Concavity between exact solutions for a sextic potential on the line

(a) A particle on the line has H = −d²/dx² + V with V = 4x⁶ − 8x⁴ − 8x² (ħ²/2m = 1). E₀ is its lowest energy. Enclose E₀ using nearby potentials whose lowest states are known in closed form.
(b) A particle on the line has H = −d²/dx² + V with V = 4x⁶ − 8x⁴ − 12x² (ħ²/2m = 1). E₀ is its lowest energy among odd states. The rest is as in (a).

Bounds, including those on roots, are rounded outwards (lower ones down, upper ones up). Gaps and percentages come from the rounded numbers as printed.

(a) The ground state has no node, so work among even states. By symmetry all formulas are written for x > 0.

Let λ be the coefficient of x² in V, here −8. The lowest level E(λ) is a minimum of linear functions, so it is concave. With φ = e^(x² − x⁴/2),
  Hφ = [(λ + 2)x² − 2]φ
  H(x²φ) = [(λ + 10)x⁴ − 10x² − 2]φ
  H(x⁴φ) = [(λ + 18)x⁶ − 18x⁴ − 12x²]φ
At λ = −8N − 2, H keeps polynomials of degree N in x², times φ. The N + 1 eigenfunctions so found have at most N nodes in x > 0, so they are the lowest.

N = 0, λ = −2: E = −2.

N = 1, λ = −10: the matrix [[−2, −2], [−8, −10]] has the characteristic polynomial E² + 12E + 4, with lowest root −6 − 4√2, between −11.6569 and −11.6568.

N = 2, λ = −18: the matrix [[−2, −2, 0], [−16, −10, −12], [0, −8, −18]] has the characteristic polynomial E³ + 30E² + 108E − 408, with lowest root between −25.0351 and −25.035.

The chord from N = 0 to 1 lies under the curve, so E₀ ≥ (1/4)(−2) + (3/4)(−11.6569) ≥ −9.2427. The chord from N = 2 to 1, continued, lies over it: E₀ ≤ (5/4)(−11.6568) − (1/4)(−25.0351) ≤ −8.3122.

A rough trial state does no better. Take ψ = (1 + 20x²)φ with φ = e^(−x²), so that ψ′/φ = 38x − 40x³. Averaging over the normalized φ², ⟨xⁿ⁺²⟩/⟨xⁿ⟩ = (n + 1)/4, so ⟨x²⟩ = 1/4, ⟨x⁴⟩ = 3/16, ⟨x⁶⟩ = 15/64, ⟨x⁸⟩ = 105/256 and ⟨x¹⁰⟩ = 945/1024. Then
  norm = ⟨400x⁴ + 40x² + 1⟩ = 75 + 10 + 1 = 86
  kinetic = ⟨1600x⁶ − 3040x⁴ + 1444x²⟩ = 375 − 570 + 361 = 166
  potential = ⟨1600x¹⁰ − 3040x⁸ − 3516x⁶ − 328x⁴ − 8x²⟩ = 23625/16 − 9975/8 − 13185/16 − 123/2 − 2 = −5263/8
and E₀ ≤ (166 − 5263/8)/86 = −3935/688 < −5.7194.

So −9.2427 ≤ E₀ ≤ −8.3122, a gap of 11% of the zero-point energy (8.28). Numerically (uncertified) E₀ ≈ −8.78897. On the same scale the lower bound misses it by 5.5%, and the upper bounds −8.3122 and −5.7194 by 5.8% and 37%.

(b) Writing ψ = xf(|x|) makes f a radial function in 3 dimensions, with ∇²f = f″ + 2f′/x and weight x². Below, x stands for |x|.

Let λ be the coefficient of x² in V, here −12. With φ = e^(x² − x⁴/2),
  Hφ = [(λ + 6)x² − 6]φ
  H(x²φ) = [(λ + 14)x⁴ − 14x² − 6]φ
  H(x⁴φ) = [(λ + 22)x⁶ − 22x⁴ − 20x²]φ
At λ = −8N − 6, H keeps polynomials of degree N in x², times φ.

N = 0, λ = −6: E = −6.

N = 1, λ = −14: the matrix [[−6, −6], [−8, −14]] has the characteristic polynomial (E + 2)(E + 18), with lowest root −18.

N = 2, λ = −22: the matrix [[−6, −6, 0], [−16, −14, −20], [0, −8, −22]] has the characteristic polynomial E³ + 42E² + 268E − 1224, with lowest root between −32.6405 and −32.6404.

The chord from N = 0 to 1 lies under the curve, so E₀ ≥ (1/4)(−6) + (3/4)(−18) ≥ −15. The chord from N = 2 to 1, continued, lies over it: E₀ ≤ (5/4)(−18) − (1/4)(−32.6405) ≤ −14.3398.

A rough trial state does no better. Take f = φ = x⁶ e^(−5x²/2), so that f′/φ = 6/x − 5x. Averaging over the normalized φ², ⟨xⁿ⁺²⟩/⟨xⁿ⟩ = (n + 15)/10, so ⟨1/x²⟩ = 10/13, ⟨x²⟩ = 3/2, ⟨x⁴⟩ = 51/20 and ⟨x⁶⟩ = 969/200. Then
  kinetic = ⟨25x² − 60 + 36/x²⟩ = 75/2 − 60 + 360/13 = 135/26
  potential = ⟨4x⁶ − 8x⁴ − 12x²⟩ = 969/50 − 102/5 − 18 = −951/50
and E₀ ≤ 135/26 − 951/50 = −4494/325 < −13.8276.

So −15.0000 ≤ E₀ ≤ −14.3398, a gap of 6.9% of the height above the bottom of the well (9.54). Numerically (uncertified) E₀ ≈ −14.72231. On the same scale the lower bound misses it by 2.9%, and the upper bounds −14.3398 and −13.8276 by 4.0% and 9.4%.